N-representability conditions along a potential curve: starting from 6 electrons in 6 orbitals of formyl cyanide with its C2–H bond stretched to 1.25 Å

We compare three geometries.
A. Formyl cyanide (C₂HNO, SMILES O=CC#N, with its heavy atoms numbered from the left), with its C2–H bond stretched from 1.11 to 1.25 Å. Bond lengths in Å: O–C2 1.20; C3–N 1.14.
B. Formyl cyanide, with its C2–H bond stretched from 1.11 to 2.00 Å. Bond lengths in Å: O–C2 1.20; C3–N 1.14.
C. Formyl cyanide, with its C2–H bond stretched from 1.11 to 2.35 Å. Bond lengths in Å: O–C2 1.20; C3–N 1.15.

We keep 6 electrons in 6 atom-centred combinations of RHF/cc-pVDZ orbitals, and freeze the other 22. They are 1 = p(O), 2 = p(C2), 3 = sp(C2→H), 4 = s(H), 5 = p(C3), 6 = p(N).

H = Σ h_pq E_pq + ½ Σ (pq|rs)(E_pq E_rs − δ_qr E_ps), where E_pq = a_p†a_q + b_p†b_q, and a and b annihilate up and down electrons. Our bounds are for this finite model, defined by these rounded integrals, with h_pq = h_qp, (pq|rs) = (qp|rs) = (rs|pq) and all others zero. Repulsion integrals under 2 were replaced by their mean field. All energies are in millihartree. H leaves out the nuclear repulsion and the frozen electrons' energy, which change with the geometry, so only the gaps can be compared between geometries. Each integral is given at A/B/C.
h11 = −2049/−2035/−2036, h22 = −2255/−2117/−2081, h33 = −2426/−2183/−2114, h44 = −1880/−1604/−1504, h55 = −1829/−1792/−1782, h66 = −1562/−1550/−1543, h12 = −152/−158/−158, h15 = 13/13/13, h16 = −8/−8/−8, h25 = −102/−106/−107, h26 = 19/22/22, h34 = −331/−91/−41, h56 = −188/−190/−191
(11|11) = 823/826/826, (11|22) = 385/386/386, (11|33) = 355/353/354, (11|44) = 246/217/209, (11|55) = 216/216/216, (11|66) = 152/152/152, (22|22) = 652/656/657, (22|33) = 621/568/554, (22|44) = 354/262/235, (22|55) = 316/317/317, (22|66) = 195/196/196, (33|33) = 805/674/639, (33|44) = 465/322/281, (33|55) = 305/295/293, (33|66) = 193/191/191, (44|44) = 744/600/560, (44|55) = 222/187/174, (44|66) = 159/142/135, (55|55) = 646/648/648, (55|66) = 389/389/389, (66|66) = 756/758/758
(12|12) = 7/7/7, (13|13) = 2/3/4, (14|14) = 0/2/3, (23|23) = 68/55/52, (24|24) = 3/0/0, (25|25) = 4/3/3, (34|34) = 14/9/8, (35|35) = 0/2/3, (56|56) = 8/7/7
(11|12) = −13/−12/−12, (11|15) = 2/2/2, (11|16) = 2/2/2, (11|25) = −5/−5/−5, (11|34) = −17/−32/−39, (11|56) = −3/−3/−3, (22|12) = −6/−5/−4, (22|25) = −8/−8/−8, (22|26) = 5/5/5, (22|34) = −12/−15/−16, (22|56) = −7/−7/−7, (33|12) = −15/−12/−11, (33|25) = −11/−9/−9, (33|26) = 5/4/4, (33|34) = 5/−6/−8, (33|56) = −7/−6/−6, (44|12) = −6/−4/−3, (44|25) = −3/0/0, (44|26) = 2/0/0, (44|34) = 22/3/0, (44|56) = −3/−2/0, (55|12) = −4/−4/−4, (55|15) = 4/4/5, (55|25) = −7/−7/−7, (55|34) = −2/−3/−4, (55|56) = −8/−7/−7, (66|16) = 2/2/2, (66|25) = −7/−7/−7, (66|26) = 3/3/3, (66|34) = 0/0/−2, (66|56) = −12/−12/−12
(13|14) = 0/−2/−2, (13|23) = −7/−6/−6, (23|24) = 2/2/2, (23|35) = −4/−4/−4

We want one set of conditions that bounds the energy E of the lowest singlet well at all three geometries. Which are needed where? The variational 2-RDM (two-electron reduced density matrix) lower bound, or bootstrap, is a semidefinite program. Its unknowns are the one- and two-body moments (expectation values), and it minimizes ⟨H⟩ under conditions that the true state meets. The moments that it finds, the minimizer, need not be those of any state. They can be taken real, and averaged over spin rotations and the changes of orbitals' signs that leave H unchanged. We start with the sum rules ⟨N⟩ = 6, ⟨E_pq N⟩ = 6⟨E_pq⟩ and ⟨S²⟩ = 0, and with ⟨O†O⟩ ≥ 0 for every O that removes two electrons (the P condition), adds two (Q) or moves one (G). At each step we try further conditions, going on to larger ones, up to a limit, if none gains much. We shortlist them by their results, and from that list keep the cheapest that lowers the largest gap at least three quarters as much as the best.

For orbital 1, say, α1 = a1†a1, β1 = b1†b1, α1′ = 1 − α1, n1 = E11, q1 = n1 − 1, S1 is its spin, and s1 projects on single occupation. Numbers are computed in floating point unless they are called proved. Proved bounds are rounded outwards. Unproved energies and gains can be off by 1 in their last digit, as we round them so that they add up. Working uses the printed numbers, an expectation value given without working uses the unrounded moments, and a 0 may be a small number rounded.

The upper bounds come from trial states. Their main configurations are given as the number of electrons in each orbital, with their weights rounded down.
At A, the lowest singlet eigenvector is at −8593.272, with 111111 25.2%, 201111 10.3%, 112011 10.3%, 111102 6.4%, 110211 6.3%, 111120 5.9%.
At B, the lowest singlet eigenvector is at −7862.220, with 111111 30.2%, 201111 13.8%, 111102 7.6%, 111120 7.1%, 112011 5.7%, 110211 4.8%.
At C, the lowest singlet eigenvector is at −7688.651, with 111111 32.1%, 201111 15.3%, 111102 7.9%, 111120 7.6%, 112011 4.4%, 201120 4.2%.

Step 1. P, Q and G leave gaps of 3.710, 5.403 and 6.254.

We look at A. We show a few of the moments, rounded, in units of 10⁻⁴. We mostly pick ones that differ a lot from the trial state's, or that a test below depends on.
moment | meaning | trial state | minimizer
S1·S6 | spin correlation of p(O) and p(N) | −459 | −581
S2·S3 | spin correlation of p(C2) and sp(C2→H) | 189 | 295
S2·S5 | spin correlation of p(C2) and p(C3) | −342 | −471
S2·S6 | spin correlation of p(C2) and p(N) | 186 | 297
S3·S4 | spin correlation of sp(C2→H) and s(H) | −4468 | −4518
E52 | an electron from p(C2) to p(C3) | 2249 | 2345
E32² | a pair from p(C2) to sp(C2→H) | −107 | −153
Against the trial state, the minimizer changes the terms of H that move no electrons by −5.92. Among the others, it saves most on moving an electron from p(C2) to p(C3) (−2.59).

To find the numbered tests, we scan thousands of simple inequalities at the minimizer, and pick a few that it breaks, favouring short ones with a large estimated gain. For contrast, we sometimes add one that it meets.

Erdahl's T1 condition is ⟨O†O + OO†⟩ ≥ 0 for any sum O of products of three annihilators. The three-body terms cancel.
(1) This tests the spins and occupations of p(C2), sp(C2→H) and s(H) with the T1 operators u = b2a3a4 and v = a2b3a4, writing (u,v) for ⟨u†v + vu†⟩.
(u,u) = ⟨β2α3α4 + β2′α3′α4′⟩ = ⟨¼ + ¼ q2q3 + ¼ q2q4 + ¼ q3q4 − ⅓ S2·S3 − ⅓ S2·S4 + ⅓ S3·S4⟩ = 2500 + ¼(−512) + ¼(510) + ¼(−3974) − ⅓(295) − ⅓(−295) + ⅓(−4518) = 0
(v,v) = ⟨α2β3α4 + α2′β3′α4′⟩ = ⟨¼ + ¼ q2q3 + ¼ q2q4 + ¼ q3q4 − ⅓ S2·S3 + ⅓ S2·S4 − ⅓ S3·S4⟩ = 2500 + ¼(−512) + ¼(510) + ¼(−3974) − ⅓(295) + ⅓(−295) − ⅓(−4518) ≈ 2815
(u,v) = ⟨−a2†b3†b2a3⟩ = ⟨⅔ S2·S3⟩ = ⅔(295) ≈ 197
For O = 16u − v, (O,O) = 256(0) + 2815 − 32(197) = −3489, which is impossible. The trial state gives 1098.

We look at B.
moment | meaning | trial state | minimizer
q2q3 | excess electrons in p(C2) times excess electrons in sp(C2→H) | −340 | −457
S2·S3 | spin correlation of p(C2) and sp(C2→H) | 344 | 482
S2·S5 | spin correlation of p(C2) and p(C3) | −328 | −474
S2·S6 | spin correlation of p(C2) and p(N) | 163 | 287
E52 | an electron from p(C2) to p(C3) | 2231 | 2352
Against the trial state, the minimizer changes the terms of H that move no electrons by −7.63. Among the others, it saves most on moving an electron from p(C2) to p(C3) (−3.23).

(2) The spin of sp(C2→H) can couple to s(H) only while that holds one electron, and S3·S4 is −¾ in a singlet and ¼ in a triplet. So S3·S4 ≥ −¾ s4.
⟨¾ s4 + S3·S4⟩ = ¾(7350) + (−5508) = 4.5, so it holds. The trial state gives 40.

(3) This tests the amplitude for moving two electrons from p(O) and sp(C2→H) to p(C2) and s(H) with the T1 operators u = b2a3a4, v = a1a3b3 and w = a2b3a4.
(u,u) = ⟨β2α3α4 + β2′α3′α4′⟩ = ⟨¼ + ¼ q2q3 + ¼ q2q4 + ¼ q3q4 − ⅓ S2·S3 − ⅓ S2·S4 + ⅓ S3·S4⟩ = 2
(v,v) = ⟨α1α3β3 + α1′α3′β3′⟩ = ⟨½ − ½ s3 + ½ q1q3⟩ = 1511
(w,w) = ⟨α2β3α4 + α2′β3′α4′⟩ = ⟨¼ + ¼ q2q3 + ¼ q2q4 + ¼ q3q4 − ⅓ S2·S3 + ⅓ S2·S4 − ⅓ S3·S4⟩ = 3352
(u,v) = ⟨−a4†b2†b3a1⟩ = ⟨−⅙ E21E43 − ⅓ E41E23⟩ = −128
(u,w) = ⟨−a2†b3†b2a3⟩ = ⟨⅔ S2·S3⟩ = 321
(v,w) = ⟨−a2†a4†a3a1⟩ = ⟨−⅙ E21E43 + ⅙ E41E23⟩ = −2041
For O = 6u − v − w, (O,O) = 36(2) + 1511 + 3352 − 12(−128) − 12(321) + 2(−2041) = −1463, which is impossible. The trial state gives 559.

We look at C.
moment | meaning | trial state | minimizer
q2q3 | excess electrons in p(C2) times excess electrons in sp(C2→H) | −300 | −425
S2·S3 | spin correlation of p(C2) and sp(C2→H) | 393 | 541
S3·S6 | spin correlation of sp(C2→H) and p(N) | 11 | −85
S4·S6 | spin correlation of s(H) and p(N) | −11 | 81
E52 | an electron from p(C2) to p(C3) | 2263 | 2400
Against the trial state, the minimizer changes the terms of H that move no electrons by −8.29. Among the others, it saves most on moving an electron from p(C2) to p(C3) (−3.61).

(4) This tests the amplitude for moving two electrons from p(C2) and sp(C2→H) to p(O) and s(H) with the T1 operators u = b2a3a4, v = a1a4b4 and w = a2b3a4.
(u,u) = ⟨β2α3α4 + β2′α3′α4′⟩ = ⟨¼ + ¼ q2q3 + ¼ q2q4 + ¼ q3q4 − ⅓ S2·S3 − ⅓ S2·S4 + ⅓ S3·S4⟩ = 6
(v,v) = ⟨α1α4β4 + α1′α4′β4′⟩ = ⟨½ − ½ s4 + ½ q1q4⟩ = 892
(w,w) = ⟨α2β3α4 + α2′β3′α4′⟩ = ⟨¼ + ¼ q2q3 + ¼ q2q4 + ¼ q3q4 − ⅓ S2·S3 + ⅓ S2·S4 − ⅓ S3·S4⟩ = 3574
(u,v) = ⟨a1†b4†b2a3⟩ = ⟨⅙ E12E43 + ⅓ E42E13⟩ = −108
(u,w) = ⟨−a2†b3†b2a3⟩ = ⟨⅔ S2·S3⟩ = 361
(v,w) = ⟨−a1†b4†b3a2⟩ = ⟨−⅓ E12E43 − ⅙ E42E13⟩ = −1562
For O = 7u − v − w, (O,O) = 49(6) + 892 + 3574 − 14(−108) − 14(361) + 2(−1562) = −1906, which is impossible. The trial state gives 563. Mixing in 1906/2469 ≈ 77% of the trial state would repair it, so alone it can close at most that much of the gap.

T2 is like T1, but for products of a creator followed by two annihilators. Braces limit O to some orbitals. Three sets in braces give the orbitals for each of O's three factors. We can ask that a few orbitals have a positive reduced density matrix, with only the electron numbers and spins that the other orbitals can complete. Its higher moments are new unknowns, shared with any other condition on those orbitals.
A condition's cost is its number of Lagrange multipliers: one for an equation or inequality, and r(r + 1)/2 for each spin block with r rows, which makes 2034 for P, Q and G. Its gain is the rise in the bound when we add it and solve again.
To search for good orbitals for a type of condition, we estimate the gains of many choices at one geometry, solve with up to three of the most promising, and list the best at that geometry. Other candidates may just take the orbitals of a numbered test. In all we solve with 15 conditions, and list 10.
condition | cost | gain at A | gain at B | gain at C | largest gap
(4) alone | 1 | 0.413 | 0.628 | 0.556 | 5.698
density matrix of {1,2} | 15 | 0.000 | 0.000 | 0.000 | 6.254
T1 on {3}{1,2}{3,4} | 24 | 0.898 | 1.133 | 1.153 | 5.101
T1 on {4}{1,2}{3,4} | 24 | 0.797 | 0.859 | 0.812 | 5.442
T1 on {2,3,4} | 37 | 0.949 | 1.021 | 0.904 | 5.350
T1 on {3}{1,2,4}{2,3,4} | 72 | 1.325 | 1.575 | 1.598 | 4.656
T2 on {1,2,5}†{3,4}{3,4} | 84 | 0.959 | 1.518 | 1.633 | 4.621
density matrix of {2,3,4} | 105 | 1.756 | 1.785 | 1.619 | 4.635
density matrices of {1,3,4} and {2,3,4} | 210 | 1.787 | 1.989 | 2.067 | 4.187
T1 on {1,2,3,4} | 220 | 1.577 | 1.847 | 1.864 | 4.390
We keep T1 on {3}{1,2,4}{2,3,4}, and the gaps become 2.385, 3.828 and 4.656.

Step 2. The largest gap is at C.
moment | meaning | trial state | minimizer
s4 | s(H) singly occupied | 7842 | 7852
S2·S6 | spin correlation of p(C2) and p(N) | 157 | 292
S3·S6 | spin correlation of sp(C2→H) and p(N) | 11 | −94
E52 | an electron from p(C2) to p(C3) | 2263 | 2417
E41E32 | electrons from p(O) to s(H) and from p(C2) to sp(C2→H) | 111 | 236

(5) This tests the amplitude for moving two electrons from p(O) and p(C2) to sp(C2→H) and s(H) with the T1 operators u = a3a4b4, v = a1b1a3 and w = b1a2a4.
(u,u) = ⟨α3α4β4 + α3′α4′β4′⟩ = ⟨½ − ½ s4 + ½ q3q4⟩ = 2
(v,v) = ⟨α1β1α3 + α1′β1′α3′⟩ = ⟨½ − ½ s1 + ½ q1q3⟩ = 2009
(w,w) = ⟨β1α2α4 + β1′α2′α4′⟩ = ⟨¼ + ¼ q1q2 + ¼ q1q4 + ¼ q2q4 − ⅓ S1·S2 − ⅓ S1·S4 + ⅓ S2·S4⟩ = 2810
(u,v) = ⟨a4†b4†b1a1⟩ = ⟨½ E41²⟩ = −34
(u,w) = ⟨a3†b4†b1a2⟩ = ⟨⅙ E31E42 + ⅓ E41E32⟩ = 128
(v,w) = ⟨−a2†a4†a3a1⟩ = ⟨−⅙ E21E43 + ⅙ E41E23⟩ = −1862
For O = 16u − v − w, (O,O) = 256(2) + 2009 + 2810 − 32(−34) − 32(128) + 2(−1862) = −1401, which is impossible. The trial state gives 447.

Doublet or quartet limits O to that spin.
We solve with 14 conditions, and list 7.
condition | cost | gain at A | gain at B | gain at C | largest gap
(5) with any coefficients | 6 | 0.052 | 0.112 | 0.095 | 4.561
density matrix of {2,5,6} | 105 | 0.548 | 0.598 | 0.588 | 4.068
T1 on {1,6}{1,2,5}{1,5,6} | 146 | 0.712 | 0.709 | 0.676 | 3.980
quartet T2 on {1,2,3,4,5,6}†{2,4}{3,4} | 171 | 0.328 | 0.212 | 0.146 | 4.510
density matrices of {2,3,4} and {2,5,6} | 210 | 1.134 | 1.012 | 0.981 | 3.675
T1 on {1,2,5,6} | 220 | 0.890 | 0.974 | 0.949 | 3.707
T1 on {1,2,3,4} | 220 | 0.252 | 0.272 | 0.266 | 4.390
We keep the density matrices of {2,3,4} and {2,5,6}, and the gaps become 1.251, 2.816 and 3.675.

Step 3. The largest gap is at C.
moment | meaning | trial state | minimizer
S3·S6 | spin correlation of sp(C2→H) and p(N) | 11 | −117
S4·S6 | spin correlation of s(H) and p(N) | −11 | 106
E43 | an electron from sp(C2→H) to s(H) | 8129 | 8061
E52 | an electron from p(C2) to p(C3) | 2263 | 2376
E43q5 | an electron from sp(C2→H) to s(H), times excess electrons in p(C3) | −57 | −202

(6) This tests the amplitude for moving an electron from p(C2) to p(N) with the T1 operators u = a3a5a6, v = a4a5a6 and w = a2a3a5.
(u,u) = ⟨α3α5α6 + α3′α5′α6′⟩ = ⟨¼ + ¼ q3q5 + ¼ q3q6 + ¼ q5q6 + ⅓ S3·S5 + ⅓ S3·S6 + ⅓ S5·S6⟩ = 162
(v,v) = ⟨α4α5α6 + α4′α5′α6′⟩ = ⟨¼ + ¼ q4q5 + ¼ q4q6 + ¼ q5q6 + ⅓ S4·S5 + ⅓ S4·S6 + ⅓ S5·S6⟩ = 125
(w,w) = ⟨α2α3α5 + α2′α3′α5′⟩ = ⟨¼ + ¼ q2q3 + ¼ q2q5 + ¼ q3q5 + ⅓ S2·S3 + ⅓ S2·S5 + ⅓ S3·S5⟩ = 2334
(u,v) = ⟨−a4†a3 + a4†a3α5 + a4†a3α6⟩ = ⟨−⅙ E43 + ⅙ E43q5 + ⅙ E43q6 − ⅙ E53E45 − ⅙ E63E46⟩ = −115
(u,w) = ⟨−a6†a2 + a6†a2α3 + a6†a2α5⟩ = ⟨−⅙ E62 + ⅙ E62q3 + ⅙ E62q5 − ⅙ E32E63 − ⅙ E52E65⟩ = −578
(v,w) = ⟨−a4†a6†a3a2⟩ = ⟨−⅙ E42E63 + ⅙ E62E43⟩ = 100
For O = 5u + 3v + w, (O,O) = 25(162) + 9(125) + 2334 + 30(−115) + 10(−578) + 6(100) = −1121, which is impossible. The trial state gives 1068.

T2′ extends T2 by letting each of its two squares add its own single annihilators, on any of the same orbitals, to O.
We solve with 26 conditions, and list 12. From a long list like this one we also drop some at random, but never the best of all at that geometry.
condition | cost | gain at A | gain at B | gain at C | largest gap
(6) with any coefficients | 6 | 0.000 | 0.014 | 0.077 | 3.598
T1 on {5}{2,6}{3,4} | 46 | 0.000 | 0.045 | 0.131 | 3.544
T2 on {1,2,5}†{4}{3,4} | 51 | 0.122 | 0.237 | 0.265 | 3.410
density matrix of {1,2,5} | 105 | 0.278 | 0.277 | 0.225 | 3.450
density matrices of {1,2,5} and {1,5,6} | 210 | 0.311 | 0.375 | 0.394 | 3.281
T1 on {1,2,5,6} | 220 | 0.422 | 0.500 | 0.488 | 3.187
T2′ on {1,2,5,6}†{4}{3,4} | 310 | 0.208 | 0.352 | 0.393 | 3.282
density matrices of {1,2,5}, {1,3,4} and {1,5,6} | 315 | 0.342 | 0.619 | 0.792 | 2.883
T2 on {3,4}†{1,6}{1,2,5,6} | 355 | 0.148 | 0.263 | 0.419 | 3.256
T1 on {1,2,3,4,5} | 875 | 0.510 | 0.931 | 1.291 | 2.384
T1 on {3,4}{2,4,5}{1,2,3,5,6} | 925 | 0.385 | 0.680 | 1.033 | 2.642
T2′ on {1,2,3,4}†{1,4}{1,2,3} | 1588 | 0.068 | 0.362 | 0.675 | 3.000
We keep T1 on {1,2,3,4,5}, and the gaps become 0.741, 1.885 and 2.384.

Step 4. The largest gap is at C.
moment | meaning | trial state | minimizer
S3·S5 | spin correlation of sp(C2→H) and p(C3) | −4 | 82
S3·S6 | spin correlation of sp(C2→H) and p(N) | 11 | −119
S4·S6 | spin correlation of s(H) and p(N) | −11 | 105
E43 | an electron from sp(C2→H) to s(H) | 8129 | 8099
E52 | an electron from p(C2) to p(C3) | 2263 | 2383

We solve with 15 conditions, and list 6.
condition | cost | gain at A | gain at B | gain at C | largest gap
density matrices of {1,2,3}, {1,2,4}, {1,2,5} and {1,5,6} | 420 | 0.110 | 0.226 | 0.242 | 2.142
quartet T2 on {1,3,4,5,6}†{1,5,6}{2,5,6} | 465 | 0.081 | 0.088 | 0.101 | 2.283
T2 on {1,2,5}†{5,6}{1,2,5} | 681 | 0.077 | 0.039 | 0.024 | 2.360
density matrix of {1,2,4,5} | 860 | 0.380 | 0.647 | 0.686 | 1.698
T1 on {1,2,3,5,6} | 875 | 0.172 | 0.260 | 0.284 | 2.100
T1 on {1,2,5,6}{1,2,5,6}{2,3,4,5,6} | 1514 | 0.195 | 0.611 | 0.812 | 1.572
We keep the density matrix of {1,2,4,5}, and the gaps become 0.361, 1.238 and 1.698.

Step 5. The largest gap is at C.
moment | meaning | trial state | minimizer
S3·S5 | spin correlation of sp(C2→H) and p(C3) | −4 | 67
S3·S6 | spin correlation of sp(C2→H) and p(N) | 11 | −72
S4·S6 | spin correlation of s(H) and p(N) | −11 | 70
E43 | an electron from sp(C2→H) to s(H) | 8129 | 8099
E52 | an electron from p(C2) to p(C3) | 2263 | 2343

We solve with 10 conditions, and list 5.
condition | cost | gain at A | gain at B | gain at C | largest gap
density matrix of {1,2,3,4} | 860 | 0.122 | 0.702 | 1.009 | 0.689
T1 on {1,2,3,5,6} | 875 | 0.040 | 0.046 | 0.053 | 1.645
T1 on {1,2,3,4,6} | 875 | 0.007 | 0.039 | 0.069 | 1.629
T2 on {1,2,3,4}†{3,4}{1,2,3,4} | 1386 | 0.003 | 0.316 | 0.509 | 1.189
T1 on {1,2,4,6}{1,2,4,6}{2,3,4,5,6} | 1514 | 0.042 | 0.121 | 0.207 | 1.491
We keep the density matrix of {1,2,3,4}, and the gaps become 0.239, 0.536 and 0.689.

The non-parallelity error, the largest gap less the smallest, has gone from 2.544 to 0.450. For comparison, P, Q and G would leave 0.498, 1.238 and 1.591 with all of T1 at a cost of 2695, or 0.037, 0.125 and 0.156 with all of T2′ at a cost of 30201.

For the conditions that we kept, the Lagrange multipliers write H as a constant plus terms with nonnegative expectation values (a sum-of-squares certificate, too long to print). Rounding them and the trial states, checking in exact arithmetic and rounding the result outwards proves −8593.511 ≤ E(A) ≤ −8593.271, −7862.756 ≤ E(B) ≤ −7862.219 and −7689.341 ≤ E(C) ≤ −7688.651.
Evaluating the certificate in the trial state shows where the remaining gap at C is, rounded so as to add up: 0.025 in P, 0.009 in Q, 0.378 in G, 0.060 in the density matrices of {2,3,4} and {2,5,6}, 0.033 in T1 on {1,2,3,4,5}, 0.068 in the density matrix of {1,2,4,5} and 0.116 in the density matrix of {1,2,3,4}. The other condition has under 0.001.